Testing a local energy with a kink for a quadratic-plus-quartic potential on the line

(a) A particle on the line has H = −d²/dx² + V with V = x⁴ − 4x² (ħ²/2m = 1). E₀ is its lowest energy. It is claimed that ξ = exp(|x|/2 − x²/4) has Hξ/ξ ≥ C = −107/30 for x ≠ 0, and hence that E₀ ≥ C. Check the argument and its conclusion.
(b) As in (a), with V = 4x⁴ − 4x², ξ = exp(|x|/2 − 3x²/4) and C = 1/15.
(c) As in (a), with V = 9x⁴ − 4x², ξ = exp(|x|/2 − x²) and C = 6/5.

Bounds are rounded outwards (lower ones down, upper ones up). Gaps and percentages come from the rounded numbers as printed.

(a) The ground state has no node, so work among even states. By symmetry all formulas are written for x > 0.

With W = −ξ′/ξ = x/2 − 1/2 and U = V + W′ − W²,
  W′ = 1/2 and W² = x²/4 − x/2 + 1/4
  U = x⁴ − 17x²/4 + x/2 + 1/4
  U + 107/30 = x⁴ − 17x²/4 + x/2 + 229/60 = (x − 7/5)²(x² + 14x/5 + 1/25) + (159/100)(x − 23/15)² ≥ 0
so the premise is right. But W jumps from 1/2 to −1/2 at the origin, which adds −δ(x) to U. The argument proves only H + δ(x) ≥ −107/30.

For real W(x), integrating ‖ψ′ + Wψ‖² by parts gives H = A†A + U, with A = d/dx + W and U = V + W′ − W² (W(0) = 0 leaves no boundary term). As A†A ≥ 0, E₀ ≥ inf U, and a number lies under U if the difference can be written with no negative term. With W = bx² + ax, U = (1 − b²)x⁴ − 2abx³ − (a² + 4)x² + 2bx + a, and inf U is largest near a = −1.09 and b = 1.00. For W = x² − x,
  W′ = 2x − 1 and W² = x⁴ − 2x³ + x²
  U = 2x³ − 5x² + 2x − 1
  U + 13/5 = 2x³ − 5x² + 2x + 8/5 = 2x(x − 3/2)² + (x − 5/4)² + 3/80 ≥ 0
so E₀ ≥ −13/5 = −2.6. That exceeds C, so the conclusion happens to be true.

Upper bound. The mean energy of any trial state is at least E₀. The state ψ = e^(−ax²/2) has ⟨xⁿ⁺²⟩/⟨xⁿ⟩ = (n + 1)/(2a), and kinetic energy a/2. So ⟨H⟩ = a/2 + 3/(4a²) − 2/a, which has a minimum near a = 0.674, and a = 1 gives E₀ ≤ 1/2 + 3/4 − 2 = −3/4 = −0.75.

A more flexible state does better. Take ψ = (1 + 5x²/2)φ with φ = e^(−3x²/4), so that ψ′/φ = 7x/2 − 15x³/4. Averaging over the normalized φ², ⟨xⁿ⁺²⟩/⟨xⁿ⟩ = (n + 1)/3, so ⟨x²⟩ = 1/3, ⟨x⁴⟩ = 1/3, ⟨x⁶⟩ = 5/9 and ⟨x⁸⟩ = 35/27. Then
  norm = ⟨25x⁴/4 + 5x² + 1⟩ = 25/12 + 5/3 + 1 = 19/4
  kinetic = ⟨225x⁶/16 − 105x⁴/4 + 49x²/4⟩ = 125/16 − 35/4 + 49/12 = 151/48
  potential = ⟨25x⁸/4 − 20x⁶ − 19x⁴ − 4x²⟩ = 875/108 − 100/9 − 19/3 − 4/3 = −1153/108
and E₀ ≤ (151/48 − 1153/108)/(19/4) = −3253/2052 < −1.58.

So −2.60 ≤ E₀ ≤ −1.58, a gap of 45% of the zero-point energy (2.29). Numerically (uncertified) E₀ ≈ −1.710. On the same scale the lower bound misses it by 39%, and the upper bounds −0.75 and −1.58 by 42% and 5.7%. C ≈ −3.567 lies below the numerical E₀ by 81% of that scale.

(b) With W = −ξ′/ξ = 3x/2 − 1/2 and U = V + W′ − W²,
  W′ = 3/2 and W² = 9x²/4 − 3x/2 + 1/4
  U = 4x⁴ − 25x²/4 + 3x/2 + 5/4
  U − 1/15 = 4x⁴ − 25x²/4 + 3x/2 + 71/60 = x(x − 5/6)²(4x + 20/3) + (25/12)(x − 169/225)² + 97/12150 ≥ 0
so the premise is right. But W jumps from 1/2 to −1/2 at the origin, which adds −δ(x) to U. The argument proves only H + δ(x) ≥ 1/15.

With W = bx² + ax, U = (4 − b²)x⁴ − 2abx³ − (a² + 4)x² + 2bx + a, and inf U is largest near a = 0.291 and b = 1.25. For W = x² + x/4,
  W′ = 2x + 1/4 and W² = x⁴ + x³/2 + x²/16
  U = 3x⁴ − x³/2 − 65x²/16 + 2x + 1/4
  U − 3/16 = 3x⁴ − x³/2 − 65x²/16 + 2x + 1/16 = x(x − 3/4)²(3x + 4) + (1/4)(x − 1/2)² ≥ 0
so E₀ ≥ 3/16 > 0.187. That exceeds C, so the conclusion happens to be true.

Upper bound. The state ψ = e^(−ax²/2) has ⟨xⁿ⁺²⟩/⟨xⁿ⟩ = (n + 1)/(2a), and kinetic energy a/2. So ⟨H⟩ = a/2 + 3/a² − 2/a, which has a minimum near a = 1.72, and a = 2 gives E₀ ≤ 1 + 3/4 − 1 = 3/4 = 0.75.

A more flexible state does better. Take ψ = (1 + 3x²/2)φ with φ = e^(−3x²/2), so that ψ′/φ = −9x³/2. Averaging over the normalized φ², ⟨xⁿ⁺²⟩/⟨xⁿ⟩ = (n + 1)/6, so ⟨x²⟩ = 1/6, ⟨x⁴⟩ = 1/12, ⟨x⁶⟩ = 5/72 and ⟨x⁸⟩ = 35/432. Then
  norm = ⟨9x⁴/4 + 3x² + 1⟩ = 3/16 + 1/2 + 1 = 27/16
  kinetic = ⟨81x⁶/4⟩ = 45/32
  potential = ⟨9x⁸ + 3x⁶ − 8x⁴ − 4x²⟩ = 35/48 + 5/24 − 2/3 − 2/3 = −19/48
and E₀ ≤ (45/32 − 19/48)/(27/16) = 97/162 < 0.599.

So 0.187 ≤ E₀ ≤ 0.599, a gap of 26% of the zero-point energy (1.59). Numerically (uncertified) E₀ ≈ 0.5889. On the same scale the lower bound misses it by 25%, and the upper bounds 0.750 and 0.599 by 10% and 0.64%. C ≈ 0.0667 lies below the numerical E₀ by 33% of that scale.

(c) With W = −ξ′/ξ = 2x − 1/2 and U = V + W′ − W²,
  W′ = 2 and W² = 4x² − 2x + 1/4
  U = 9x⁴ − 8x² + 2x + 7/4
  U − 6/5 = 9x⁴ − 8x² + 2x + 11/20 = (x − 3/5)²(9x² + 575x/54 + 55/36) + 41x³/270 + x²/100 ≥ 0
so the premise is right. But W jumps from 1/2 to −1/2 at the origin, which adds −δ(x) to U. The argument proves only H + δ(x) ≥ 6/5.

Let E₁ be the next level in this sector. The harmonic potential V₀ = 9x² has levels eₙ = 3(4n + 1). Since
  V − V₀ + 19/4 = 9x⁴ − 13x² + 19/4 = 9(x² − 13/18)² + 1/18 ≥ 0
min–max gives E₁ ≥ 15 − 19/4 = 41/4. If E₁ ≥ ρ, then (H − E₀)(H − ρ) ≥ 0, so a state of mean energy η < ρ and variance σ² gives Temple's bounds η − σ²/(ρ − η) ≤ E₀ ≤ η.

For ψ = φ = e^(−3x²/2), (H − 3)ψ = (9x⁴ − 13x²)φ. Averaging over the normalized φ², ⟨xⁿ⁺²⟩/⟨xⁿ⟩ = (n + 1)/6, so ⟨x²⟩ = 1/6, ⟨x⁴⟩ = 1/12, ⟨x⁶⟩ = 5/72 and ⟨x⁸⟩ = 35/432. Then
  (ψ, (H − 3)ψ) = ⟨9x⁴ − 13x²⟩ = 3/4 − 13/6 = −17/12
  ‖(H − 3)ψ‖² = ⟨81x⁸ − 234x⁶ + 169x⁴⟩ = 105/16 − 65/4 + 169/12 = 211/48
so η = 3 − 17/12 = 19/12 and σ² = 211/48 − (17/12)² = 43/18. Thus E₀ ≥ 19/12 − (43/18)/(41/4 − 19/12) = 17/13 > 1.307. That exceeds C, so the conclusion happens to be true.

So 1.307 ≤ E₀ ≤ 1.584, a gap of 15% of the zero-point energy (1.88). Numerically (uncertified) E₀ ≈ 1.4381. On the same scale the lower bound misses it by 7.0%, and the upper by 7.8%. C = 1.2 lies below the numerical E₀ by 13% of that scale.